Bounds on the lowest ²A₁ and ⁴E levels of LiH₄⁴⁺ (square pyramid, R = 1.5 bohr)

Three electrons move in the continuum around fixed nuclei: Li is the apex of a square pyramid with every edge R, and H(1), H(2), H(3) and H(4) go round its base, where R = 1.5. In atomic units Ĥ = h₁ + h₂ + h₃ + 1/r₁₂ + 1/r₁₃ + 1/r₂₃, with h = −∇²/2 − 3/r_Li − 1/r_H(1) − 1/r_H(2) − 1/r_H(3) − 1/r_H(4). Energies omit the nuclear repulsion, 4·1/1.5 + 4·3/1.5 + 2·1/2.1213 ≈ 11.609. The point group is C4v, with Li at (0, 0, 0.61) and H(1) at (1.06, 0, −0.45) and the others placed by symmetry. In each of the sectors ²A₁ (totally symmetric) and ⁴E (transforming like x), the levels are E₀ ≤ E₁ ≤ …, with each multiplet counted once. Enclose E₀.

Bounds are rounded outwards (lower ones and ρ down, upper ones up). Percentage gaps come from the printed numbers.

The simplest bound unites the centres. With the hydrogen-like g_A = −∇²/2 − 7/r_A, h = (3/7)g_Li + (1/7)g_H(1) + (1/7)g_H(2) + (1/7)g_H(3) + (1/7)g_H(4), so dropping the repulsion and filling each g's shells gives at least −55.125 for doublets (1s² 2s) and −36.75 for quartets (1s 2s 2p). The states of h below −1.15 are counted by the eigenvalues above 1 of its Birman–Schwinger kernel. Expanding that in 1925 Sturmians, with a bound on the rest, shows that eigenvalue number 30 is at most 0.954, so there are only 29: 9×a₁ + 7×e + 3×b₁ + 3×b₂. Gaussian orbitals |i⟩ approximate those, and 3×a₁ + b₁ + e + b₂ more allow for correlation. Bounds on their residuals prove h ≥ Σ eᵢ|i⟩⟨i| − 1.15(1 − P), where P projects on all 36. These are the main ones used below, with their radius about the centre of charge, their mean inverse distance from each kind of centre (which shows where they sit) and their e:

orbital | √⟨r²⟩ | ⟨1/r_Li⟩ | ⟨1/r_H(1)⟩ | e
1a₁ | 0.794 | 2.94 | 0.69 | −7.214
2a₁ | 1.19 | 1.02 | 0.89 | −4.433
1e | 1.34 | 0.83 | 0.81 | −3.879
3a₁ | 1.83 | 0.89 | 0.52 | −2.967
1b₁ | 1.7 | 0.60 | 0.77 | −2.681
2e | 1.8 | 0.74 | 0.61 | −2.538
4a₁ | 1.9 | 0.67 | 0.61 | −2.497
1b₂ | 2.0 | 0.57 | 0.58 | −2.351
5a₁ | 2.4 | 0.61 | 0.49 | −2.165

Without repulsion a configuration has its bare energy, the sum of its e. Bazley's projection restores part of the repulsion: by Cauchy–Schwarz, 1/r₁₂ is at least the operator that is (Q r₁₂ Q)⁻¹ on a set Q of orbital pairs and 0 elsewhere. One use of it is to split Ĥ into pairs, as half the sum of hᵢ + hⱼ + 2/rᵢⱼ. Each term is then above −10.248 (³A₁) as a triplet and −11.544 (¹A₁) as a singlet. That gives (3/4)(−10.248 − 11.544) ≥ −16.344 for doublets, which have on average 3/2 pairs of each kind, and (3/2)(−10.248) ≥ −15.372 for quartets, whose three pairs are all triplets. With the three projected repulsions kept together, a state with an electron outside P is only known to lie above the other two electrons' bound plus that electron's −1.15. That is a ceiling on the bounds, at −12.888 − 1.15 = −14.038 for doublets and −10.928 − 1.15 = −12.078 for quartets. With all pairs in Q, the sectors with the lowest bounds are:

sector | lowest configuration | bare | configurations | E₀ ≥
²A₁ | (1a₁)² 2a₁ | −7.214 − 7.214 − 4.433 = −18.861 | 2236 | −15.841
²E | (1a₁)² 1e | −7.214 − 7.214 − 3.879 = −18.307 | 3880 | −15.374
²B₁ | (1a₁)² 1b₁ | −7.214 − 7.214 − 2.681 = −17.109 | 1940 | −14.465
²B₂ | (1a₁)² 1b₂ | −7.214 − 7.214 − 2.351 = −16.779 | 1940 | −14.227
²A₂ | 1a₁ (1e)² | −7.214 − 3.879 − 3.879 = −14.972 | 1664 | ceiling
⁴E | 1a₁ 2a₁ 1e | −7.214 − 4.433 − 3.879 = −15.526 | 1800 | −13.538
⁴A₂ | 1a₁ (1e)² | −7.214 − 3.879 − 3.879 = −14.972 | 848 | −12.985
⁴A₁ | 1a₁ 2a₁ 3a₁ | −7.214 − 4.433 − 2.967 = −14.614 | 924 | −12.762
⁴B₁ | 1a₁ 2a₁ 1b₁ | −7.214 − 4.433 − 2.681 = −14.328 | 884 | −12.529
⁴B₂ | 1a₁ 2a₁ 1b₂ | −7.214 − 4.433 − 2.351 = −13.998 | 884 | −12.291

The next bare energies in ²A₁ are (1a₁)² 3a₁ at −17.395, (1a₁)² 4a₁ at −16.925 and (1a₁)² 5a₁ at −16.593. The next bare energies in ⁴E are 1a₁ 2a₁ 2e at −14.185, 1a₁ 1e 3a₁ at −14.060 and 1a₁ 1e 1b₁ at −13.774. With Q limited to pairs of the lowest orbitals (51 s in all), the ceiling and the first two levels' bounds are:

orbitals | ²A₁ ceiling | E₀ ≥ | E₁ ≥ | ⁴E ceiling | E₀ ≥ | E₁ ≥
2 | −14.200 | −16.101 | −16.018 | −12.244 | −14.866 | −14.062
4 | −14.194 | −16.091 | −16.012 | −12.136 | −13.662 | −13.525
5 | −14.170 | −16.063 | −15.518 | −12.130 | −13.651 | −13.519
8 | −14.166 | −16.054 | −15.514 | −12.127 | −13.634 | −12.959
11 | −14.152 | −16.007 | −14.737 | −12.107 | −13.604 | −12.939
16 | −14.143 | −15.992 | −14.715 | −12.102 | −13.586 | −12.500
29 | −14.135 | −15.976 | −14.703 | −12.098 | −13.572 | −12.407
32 | −14.108 | −15.931 | −14.662 | −12.088 | −13.559 | −12.396
36 | −14.038 | −15.841 | −14.585 | −12.078 | −13.538 | −12.373

For a normalized ψ of K symmetrized correlated Gaussians, λ = ⟨Ĥ⟩ is an upper bound and r = (Ĥ − λ)ψ is the residual. If λ < ρ ≤ E₁, then (Ĥ − E₀)(Ĥ − ρ) ≥ 0, which gives Temple's E₀ ≥ λ − ‖r‖²/(ρ − λ). Even with half its kinetic energy, h is certified to stay above −13. So with T the electrons' kinetic energy and any s > 0, Ĥ + c ≥ (T + s)/2 for c = 39 + s/2. Dividing the product by Ĥ + c discounts the residual's short wavelengths, and gives the weighted bound E₀ ≥ λ − μ(ρ + c)/(ρ − λ) for a certified μ ≥ 2⟨r|(T + s)⁻¹|r⟩. Both norms are rounded up far enough to cover the rounding of λ.

²A₁ has ρ = −14.585, s = 10 and c = 44:

K | λ | ‖r‖² | μ | Temple's bound | weighted bound | seconds
1 | −14.803 | 43.0 | 1.22 | −212.1 | −179.420 | 0.4
2 | −15.385 | 38.0 | 0.423 | −62.9 | −30.939 | 0.5
4 | −15.533 | 26.6 | 0.179 | −43.6 | −21.088 | 1.2
8 | −15.601 | 15.0 | 0.0686 | −30.4 | −17.588 | 3.4
16 | −15.646 | 11.2 | 0.0323 | −26.3 | −16.542 | 11
32 | −15.661 | 5.92 | 0.00937 | −21.17 | −15.918 | 32
64 | −15.6648 | 3.50 | 0.00260 | −18.91 | −15.7357 | 120

In the last row ρ − λ = 1.0798, so the weighted bound subtracts 0.00260·29.415/1.0798 ≤ 0.0709.

⁴E has ρ = −12.373, s = 10 and c = 44:

K | λ | ‖r‖² | μ | Temple's bound | weighted bound | seconds
1 | −12.625 | 27.6 | 1.02 | −122.2 | −140.640 | 0.2
2 | −13.174 | 26.5 | 0.393 | −46.3 | −28.692 | 0.4
4 | −13.346 | 18.6 | 0.155 | −32.5 | −18.385 | 1.1
8 | −13.438 | 13.8 | 0.0838 | −26.4 | −15.927 | 2.5
16 | −13.478 | 8.12 | 0.0322 | −20.83 | −14.400 | 7.7
32 | −13.492 | 5.56 | 0.0112 | −18.47 | −13.809 | 23
64 | −13.4974 | 3.14 | 0.00342 | −16.30 | −13.5936 | 74

In the last row ρ − λ = 1.1244, so the weighted bound subtracts 0.00342·31.627/1.1244 ≤ 0.0962.

Here are the lower bounds together. In brackets is each one's gap to the best upper bound, relative to the ionization energy (the ion's ground energy, from a separate trial function, less this level's upper bound: −12.754 + 15.664 = 2.910 for ²A₁) and the mean electron repulsion (1.912 for ⁴E).

method | ²A₁ | ⁴E
united centres | −55.125 (1356%) | −36.75 (1216%)
bare | −18.861 (110%) | −15.526 (106%)
pairs | −16.344 (23%) | −15.372 (98%)
Bazley, 36 orbitals | −15.841 (6.1%) | −13.538 (2.1%)
Temple | −18.91 (112%) | −16.30 (147%)
weighted | −15.7357 (2.4%) | −13.5936 (5.0%)
E₀ ∈ | [−15.7357, −15.6648] | [−13.538, −13.4974]

⁴E − ²A₁ is in [2.1268, 2.2383], and the first row whose bound on ⁴E proves that order is "bare". Adding at least 11.609 for the centres puts ²A₁ above −4.127, at least 3.595 above separated ground-state Li⁺ + H + H⁺ + H⁺ + H⁺ (at most −(3 − 5/16)² − 1/2 ≤ −7.722, by a screened 1s² trial function). Adding at least 11.609 for the centres puts ⁴E above −1.929, at least 3.571 above separated ground-state Li²⁺ + H + H + H⁺ + H⁺ (−9/2 − 1/2 − 1/2 = −5.5). The lowest doublet is ²A₁, as the same methods give ²E ≥ −15.374, ²B₁ ≥ −14.465, ²B₂ ≥ −14.227 and at least −14.038 in every other sector. The lowest quartet is ⁴E, as the same methods give ⁴A₂ ≥ −12.985, ⁴A₁ ≥ −12.762, ⁴B₁ ≥ −12.529 and at least −12.291 in every other sector. The last trial functions have these means, which are not bounds (Σ runs over the electrons or their pairs, and equivalent centres are averaged):

state | kinetic energy | r₁₂ | Σ1/rᵢⱼ | Σ1/r_Li | Σ1/r_H(1)
²A₁ | 8.745 | 1.43 | 2.922 | 6.115 | 2.247
⁴E | 7.649 | 1.81 | 1.912 | 4.553 | 2.350